Proving the ground-state spin of two spin-3/2 ions bridged by a radical ligand as the crystal field varies

The cluster has seven orbitals and seven electrons, with model parameters in eV:
- ions A and B: orbitals d₁, d₂ and d₃ at ε = −8.1; U = 4, J = 0.6
- ligand L: orbital π at ε = −0.5; U = 3
Each atom has Σ εᵢnᵢ + U Σ nᵢ↑nᵢ↓, plus Kanamori's (U − 5J/2)nᵢnⱼ − 2J Sᵢ·Sⱼ + J(c†ᵢ↑c†ᵢ↓cⱼ↓cⱼ↑ + h.c.) for each pair of its orbitals. The hopping −t Σσ (c†ᵢσ cⱼσ + h.c.) has t = 0.5 for A(d₁)–L(π) and B(d₁)–L(π); t = 0.1 for A(d₁)–B(d₁).

Let H(λ) be this Hamiltonian with λ eV added to the levels of A(d₂) and B(d₂). E(S) is the finite model's lowest energy with seven electrons and total spin S. Which spin is lowest at each point of 1.5 ≤ λ ≤ 4?

Lower bounds are rounded down (after a tiny safety margin that can shift even round values), intervals where the spin is proved are rounded inwards, and those that contain a crossing outwards. Percentages come from the printed intervals.

Values on a grid prove nothing in between, but each E is a minimum of functions linear in λ, and so is concave. It therefore lies above the chord through any two lower bounds, between their points, and below the straight line ⟨H(λ)⟩ of any one trial state, whose slope is that state's occupation of the raised orbitals. The lower bounds below come from verified Cholesky factorizations (the numbers of multiplets are 784 for S = 1/2, 392 for S = 3/2 and 48 for S = 5/2; 1.5 s in all), and the lines from the lowest state at each point, rounded upwards.

λ | E(1/2) ≥ | line above E(1/2) | E(3/2) ≥ | line above E(3/2) | E(5/2) ≥ | line above E(5/2) | other spins ≥
1.5 | −33.1717 | −36.1716 + 2.0001λ | −33.2221 | −36.222 + 2.0001λ | −33.2710 | −36.2709 + 2.0001λ | −32.9001
2 | −32.1717 | −36.1716 + 2.0001λ | −32.2221 | −36.222 + 2.0001λ | −32.2710 | −36.2709 + 2.0001λ | −31.9001
2.2 | −31.8172 | −31.9749 + 0.0718λ | −31.8621 | −34.1414 + 1.0361λ | −31.8710 | −36.2709 + 2.0001λ | −31.5001
2.5 | −31.7981 | −31.9392 + 0.0565λ | −31.5525 | −34.1236 + 1.0285λ | −31.2710 | −36.2709 + 2.0001λ | −30.9001
4 | −31.7440 | −31.8361 + 0.0231λ | −31.3122 | −31.3992 + 0.0218λ | −29.6178 | −33.6608 + 1.0108λ | −27.9001

The lines above E(1/2) from λ = 2.5 and 4 meet at λ ≈ 3.087, at a height of −31.7648. The nearest rival chord, under E(3/2), is at −31.4585 there and clears both ends too, so S = 1/2 on that whole interval. Between λ = 2.2 and 2.5, the chord under E(3/2) minus the line −36.2709 + 2.0001λ above E(5/2) goes from 0.00858 to −0.28185, which gives S = 5/2 from 2.2 up to 2.2088. Between λ = 2.5 and 2.2, the chord under E(3/2) minus the line −31.9392 + 0.0565λ above E(1/2) goes from 0.24545 to −0.0472, which gives S = 1/2 from 2.5 down to 2.249. The points were chosen one at a time, each near the middle of a long stretch that was still open. Using every interval's chords and the lines from its two ends, they decide this much:

point added | proved | share of the range left open
1.5 and 4 | S = 5/2 on (1.5, 1.53); S = 1/2 on (3.42, 4) | 76%
2.5 | S = 5/2 on (1.5, 1.64); S = 1/2 on (2.35, 4) | 28%
2 | S = 5/2 on (1.5, 2.07); S = 1/2 on (2.31, 4) | 9.6%
2.2 | S = 5/2 on (1.5, 2.2088); S = 3/2 on (2.2094, 2.246); S = 1/2 on (2.2471, 4) | 0.068%

The sextet and the quartet cross somewhere in 2.2088 ≤ λ ≤ 2.2094. At λ = 2.2 their lines' slopes are 2.0001 and 1.0361, so raising λ favours the quartet. The quartet and the doublet cross somewhere in 2.2460 ≤ λ ≤ 2.2471. At λ = 2.2 their lines' slopes are 1.0361 and 0.0718, so raising λ favours the doublet.